Whole electrons as constraints: H₂BS⁻ as the B–S bond stretches, (8e, 8o)

The model geometry is planar C2v, with these bond lengths in Å: B–S 1.74; each B–H 1.24. Angle: H1–B–H2 113°. From there B–S is set to r = 1.74, 3.5, 4.3 and 5.6 Å, the pieces moving rigidly. At each point H is the Coulomb Hamiltonian of 8 electrons in the 8 active orbitals of a ¹A₁ CASSCF/def2-SVP solution, with 8 inner orbitals (5 a₁, 1 b₁, 2 b₂) kept full. This finite model is defined by its integrals in double precision, and its lower bounds say nothing about the continuum.

The active orbitals are rotated to diagonalize their Löwdin population on one side of the bond, A (B, H1 and H2), assigned to A if that exceeds ½, and made natural within each side. At 5.6 Å, A has orbitals 1, 2, 3, 4, 5 and 6 of these (C2v labels):
1 (a₁): σ(B–H); H 1s 49%, B 2s 42%
2 (b₂): σ(B–H); H 1s 51%, B 2p 48%
3 (a₁): on B; B 2p 72%, B 2s 26%
4 (b₂): σ*(B–H); H 1s 48%, B 2p 48%
5 (a₁): σ*(B–H); H 1s 48%, B 2s 30%
6 (b₁): B 2pπ
7 (b₁): S 3pπ
8 (a₁): S 3p

E(r) is H's lowest singlet eigenvalue, in millihartree (mEh) from −423.326 hartree, and the stretching energy is E(5.6 Å) − E(1.74 Å). Do the density-matrix lower bounds share out fractions of an electron, and what does it buy to forbid that?

Energy bounds are rounded outwards (lower ones down, upper ones up). The gaps and percentages that follow come from the printed numbers.

⟨H⟩ is linear in the one- and two-electron density matrices (the moments), so its minimum under conditions that every state obeys is a lower bound, here certified in interval arithmetic. The minimizing moments are called the optimum. With annihilators a, occupations n = a†a and their total N, ⟨B†B⟩ ≥ 0 for any linear combination B of monomials aa (D), a†a† (Q) or a†a (G). For aaa (T1) or a†aa (T2), the three-electron terms cancel in ⟨B†B + BB†⟩ ≥ 0. The moments are spin-invariant, and obey the sum rules ⟨X(N − 8)⟩ = ⟨XS_z⟩ = 0 for X = 1 or a†a.

A count K, meaning a sum of occupations with integer coefficients, has integer eigenvalues, so ⟨(K − j)(K − j − 1)⟩ ≥ 0 for every whole j. This cut is linear in the moments. It says that if ⟨K⟩ has the fractional part f, then K's variance is at least f(1 − f), where G only asks for 0.

Full CI gives a numerically exact trial state Ψ, and a stretching energy of 205.708 mEh. Each lower bound below is followed by its gap to the trial energy, as a share of that. N_A counts the active electrons on A, and is listed by its mean and variance (rounded and uncertified). A ! marks a variance that no state could have.
r | E ≤ | N_A in Ψ | E ≥ by DQG | its N_A | E ≥ by DQG+T1+T2 | its N_A
1.74 Å | −0.135 | 5.385, 0.600 | −9.19 (4.4%) | 5.391, 0.582 | −0.356 (0.11%) | 5.386, 0.598
3.5 Å | 185.93 | 5.130, 0.137 | 162.2 (12%) | 5.293, 0.103 ! | 180.46 (2.7%) | 5.255, 0.111 !
4.3 Å | 201.893 | 5.027, 0.028 | 179.4 (11%) | 5.205, 0.019 ! | 199.39 (1.2%) | 5.111, 0.025 !
5.6 Å | 205.573 | 5.001, 0.001 | 180.5 (12%) | 5.202, 0.001 ! | 202.38 (1.6%) | 5.102, 0.003 !
So at 5.6 Å, DQG and DQG+T1+T2 share the charge between the sides as no state or mixture of states could.

At 5.6 Å, Ψ has the leading weights |22100021⟩ 0.974, |11111021⟩ 0.0069, |20120021⟩ 0.0041, |02100221⟩ 0.0037 (digits are occupations), and the mean occupations 1.98, 1.98, 1.00, 0.02, 0.02, 0.01, 2.00, 1.00. The DQG optimum has 1.96, 1.96, 1.04, 0.03, 0.03, 0.18, 1.43, 1.37. Another singlet lies within 1 mEh of Ψ, so a difference in occupations need not be an error. A search over coefficients 0 and ±1 now adds, at first one at a time, cuts that are violated by over 0.001 (n with no arrow counts both spins). Each line describes the optimum under the cuts above it, only the first few are shown, and a sum marked ≈ was taken before rounding. From DQG, each line's cut is the best of up to six tried, except an opening one for N_A.

From DQG, where E ≥ 180.5:
K = N_A = n₁ + n₂ + n₃ + n₄ + n₅ + n₆ has the mean 5.202 and the variance 0.001, below 0.202×0.798 = 0.161 (in Ψ, 5.001 and 0.001). Imposing ⟨(K − 5)(K − 6)⟩ ≥ 0 gives E ≥ 195.81, with 61% of the gap closed.
K = n₁↑ + n₅↑ + n₆↓ + n₇↓ + n₈↓ − n₁↓ − n₅↓ − n₆↑ has the mean 1.4984 and the variance 0.2418, below 0.4984×0.5016 = 0.2500 (in Ψ, 1.4996 and 0.2686). Imposing ⟨(K − 1)(K − 2)⟩ ≥ 0 gives E ≥ 195.88, with 61% of the gap closed so far.
K = n₁↑ + n₅↑ + n₆↑ has the mean 1.0096 and the variance 0.0047, below 0.0096×0.9904 = 0.0095 (in Ψ, 1.0026 and 0.0086). Imposing ⟨(K − 1)(K − 2)⟩ ≥ 0 gives E ≥ 196.05, with 62% of the gap closed so far.
K = n₆↓ + n₇↓ + n₈↓ − n₆↑ has the mean 1.4983 and the variance 0.2439, below 0.4983×0.5017 = 0.2500 (in Ψ, 1.4996 and 0.2500). Imposing ⟨(K − 1)(K − 2)⟩ ≥ 0 gives E ≥ 196.24, with 63% of the gap closed so far.

From DQG+T1+T2, where E ≥ 202.38:
K = N_A = n₁ + n₂ + n₃ + n₄ + n₅ + n₆ has the mean 5.102 and the variance 0.003, below 0.102×0.898 = 0.092 (in Ψ, 5.001 and 0.001). Imposing ⟨(K − 5)(K − 6)⟩ ≥ 0 gives E ≥ 205.386, with 94% of the gap closed.

At 3.5 Å, the orbitals are 1 [σ(B–H), a₁], 2 [σ(B–H), b₂], 3 [on B, a₁], 4 [B 2pπ, b₁], 5 [σ*(B–H), a₁], 6 [σ*(B–H), b₂], 7 [S 3pπ, b₁] and 8 [S 3p, a₁], with the first 6 on A. Ψ has the leading weights |22100021⟩ 0.792, |22200020⟩ 0.090, |22110011⟩ 0.044, |22010012⟩ 0.033, and the mean occupations 1.98, 1.98, 1.05, 0.09, 0.02, 0.02, 1.92, 0.95. The DQG optimum has 1.96, 1.97, 1.01, 0.30, 0.03, 0.03, 1.68, 1.03.

From DQG, where E ≥ 162.2:
K = N_A = n₁ + n₂ + n₃ + n₄ + n₅ + n₆ has the mean 5.293 and the variance 0.103, below 0.293×0.707 = 0.207 (in Ψ, 5.130 and 0.137). Imposing ⟨(K − 5)(K − 6)⟩ ≥ 0 gives E ≥ 167.07, with 21% of the gap closed.
K = n₂↑ + n₃ + n₇ + n₈ − n₁↓ has the mean 3.802 and the variance 0.127, below 0.802×0.198 = 0.159 (in Ψ, 3.916 and 0.095). Imposing ⟨(K − 3)(K − 4)⟩ ≥ 0 gives E ≥ 167.37, with 22% of the gap closed so far.
K = n₃↓ + n₄↓ + n₇↓ + n₈↓ − n₄↑ has the mean 1.9003 and the variance 0.0807, below 0.9003×0.0997 = 0.0898 (in Ψ, 1.9582 and 0.0431). Imposing ⟨(K − 1)(K − 2)⟩ ≥ 0 gives E ≥ 167.62, with 23% of the gap closed so far.
K = n₁↑ + n₄↑ + n₅↑ has the mean 1.1091 and the variance 0.0914, below 0.1091×0.8909 = 0.0972 (in Ψ, 1.0441 and 0.0482). Imposing ⟨(K − 1)(K − 2)⟩ ≥ 0 gives E ≥ 167.73, with 23% of the gap closed so far.

From DQG+T1+T2, where E ≥ 180.46:
K = N_A = n₁ + n₂ + n₃ + n₄ + n₅ + n₆ has the mean 5.255 and the variance 0.111, below 0.255×0.745 = 0.190 (in Ψ, 5.130 and 0.137). Imposing ⟨(K − 5)(K − 6)⟩ ≥ 0 gives E ≥ 182.70, with 41% of the gap closed.
K = n₃ + n₇ + n₈ has the mean 3.8447 and the variance 0.1273, below 0.8447×0.1553 = 0.1312 (in Ψ, 3.9164 and 0.0820). Imposing ⟨(K − 3)(K − 4)⟩ ≥ 0 gives E ≥ 182.74, with 42% of the gap closed so far.

The lower bounds after up to 33 such cuts each (at most 12 a round), with the share of each gap that the cut for N_A alone closes, and that all of them close (– if the search found none violated by over 0.001 at the start, or there was no gap):
r | DQG and cuts | N_A alone | all cuts | DQG+T1+T2 and cuts | N_A alone | all cuts
1.74 Å | −8.89 (4.3%) | – | 3.3% | −0.356 (0.11%) | – | –
3.5 Å | 167.86 (8.8%) | 21% (E ≥ 167.07) | 24% | 182.74 (1.6%) | 41% (E ≥ 182.70) | 42%
4.3 Å | 190.52 (5.5%) | 47% (E ≥ 189.97) | 49% | 201.269 (0.30%) | 75% (E ≥ 201.269) | 75%
5.6 Å | 196.31 (4.5%) | 61% (E ≥ 195.81) | 63% | 205.386 (0.091%) | 94% (E ≥ 205.386) | 94%

At 5.6 Å, DQG with cuts (14 s, the whole search included) is still looser than DQG+T1+T2 without (4.2 s). In this orbital space the stretching energy is at least 180.5 − (−0.135) = 180.635 mEh by DQG, and at least 205.386 − (−0.135) = 205.521 by DQG+T1+T2 and cuts.